Zero-point energy of ⁶⁹Ga¹⁶O⁻ from local energies

The ¹Σ⁺ state of ⁶⁹Ga¹⁶O⁻, not rotating, is modelled in cm⁻¹ on the whole line by

H = −4.207 d²/dx² + V, V = 37280y² − 400y³ + 2400y⁴, y = 1 − e⁻ˣ < 1.

Here x = 1.8(r − 1.726) for a bond length r in Å, and the reduced mass 12.982 u gives the kinetic coefficient K = 4.207. V was fitted to CCSD(T)/def2-TZVPPD energies from 1.52 to 2.05 Å (rms error 4 cm⁻¹ about its unrounded minimum) and made to keep a single well outside that range; the rounded numbers define H.

Enclose the lowest eigenvalue E₀, and test the spectroscopic formulas for ⁶⁹Ga¹⁶O⁻ against it. All claims are about this model, not about experiment.

Bounds, including any figure marked "at least", are rounded outwards (lower ones down, upper ones up). Slacks and percentages come from the printed numbers.

Expanding, V = 37280(x² − 1.011x³ + 0.6638x⁴ + …). Perturbation theory then gives levels Y₀₀ + ωₑ(v + ½) − ωₑxₑ(v + ½)², with ωₑ = 2√(4.207·37280) = 792.05293, ωₑxₑ = 3.86936 and Dunham's constant Y₀₀ = 0.10710.

A Morse curve D(y − η)² has levels (2v + 1)√(KD)(1 − η) − K(v + ½)². With D = 37286 and η = 2.6×10⁻⁵, V minus that curve is about −2.521×10⁻⁵ + 1.939y − 6y² − 400y³ + 2400y⁴, which is at least −0.06 (lowest at y = −0.039). So

E₀ ≥ √(4.207·37286)·0.999974 − 4.207/4 − 0.06 ≥ 394.93.

For A = d/dx + W(y), H = K A†A + U with U = V − KW² + K(1 − y)dW/dy, so E₀ ≥ min U. A linear W repeats the Morse comparison. A term wy² in W would cancel the −400y³ at w ≈ −0.505, and keeps U bounded below for |w| < √(2400/4.207) = 23.9. Take

W = −0.50536 + 94.17y − 0.5y²,
U ≈ 395.099 + 0.03998y − 25.55y² − 3.827y³ + 2399y⁴.

U has minima 395.029 at y = −0.073 and 395.032 at y = 0.073, so E₀ ≥ 395.02. That removes 38% of the Morse bound's slack. It is still 0.15 under the best upper bound below, 395.1652218. In an uncertified grid solution the discarded K⟨A†A⟩ accounts for 0.00013 cm⁻¹, and the rest is the mean of U above the bound.

From above, take φ = exp(−93.69x − 94.2e⁻ˣ). Integrating by parts, 188.4⟨yⁿ⁺¹⟩ = (1.02 − n)⟨yⁿ⟩ + n⟨yⁿ⁻¹⟩, so ⟨y⟩ = 0.005414, ⟨y²⟩ = 0.00530843036, ⟨y³⟩ = 2.9861×10⁻⁵ and ⟨y⁴⟩ = 8.42153×10⁻⁵. The kinetic energy is 4.207·93.69/2, and

E₀ ≤ ⟨H⟩ ≈ 197.076915 + 197.898284 − 0.011944 + 0.202117, at most 395.16538.

The local energy Hφ/φ ≈ 395.205 + 7.926y − 51.4y² − 400y³ + 2400y⁴ has variance σ² = 0.39898. Also V ≥ 37300y² − 1, which puts E₁ above 1177. Temple's inequality, E₀ ≥ ⟨H⟩ − σ²/(E₁ − ⟨H⟩), then lowers ⟨H⟩ by 0.39898/(1177 − 395.16538) ≈ 0.000510, to E₀ ≥ 395.16486.

Now multiply φ by a polynomial F(y). Any positive ψ gives Barta's bound E₀ ≥ min Hψ/ψ, which is the factorization with W = −ψ′/ψ; a linear program chooses F for it. Temple's bound uses the F of lowest energy (Ritz's). Each slack is the distance below 395.1652218, relative to the anharmonic shift |E₀ − ωₑ/2| = 0.861.

degree ≤ | Barta | slack | Temple | slack | Ritz (upper) | time
0 | 394.52 | 75% | 395.16486 | 0.042% | 395.16538 | 200 ms
2 | 394.92 | 28% | 395.16493 | 0.034% | 395.16533 | 500 ms
4 | 395.04 | 15% | 395.1652196 | 0.00026% | 395.1652223 | 500 ms
6 | 395.1636 | 0.19% | 395.1652217 | 1.2×10⁻⁵% | 395.1652218 | 800 ms
8 | 395.16511 | 0.013% | 395.1652217 | 1.2×10⁻⁵% | 395.1652218 | 1.3 s

Barta's certificate for degree ≤ 4 is F = 1 − 0.00447y + 0.012y² + 0.186y³ + 0.05y⁴. Its local energy dips to 395.046 at y = −0.075 and 395.047 at y = 0.070, while φ has an rms width of 0.073 in y. Sturm's theorem shows that neither F nor (H − 395.04)(Fφ)/φ has a root with y ≤ 1.

Barta's bound passes Temple's for φ alone at degree 8. For ⁶⁹Ga¹⁶O⁻ the best enclosure is 395.1652217 ≤ E₀ ≤ 395.1652218 cm⁻¹. Hence ωₑ/2 = 396.026 is too high by at least 0.86, ωₑ/2 − ωₑxₑ/4 = 395.059 is too low by at least 0.10 and ωₑ/2 − ωₑxₑ/4 + Y₀₀ = 395.16623 is too high by at least 0.0010.

Gaps and ratios use the printed bounds unless stated. Intermediate decimals and uncertified values are each rounded from full precision, but the tested formulas use the printed constants. The final lower bound is the table's at degree 6, and the worked certificates are lower rungs.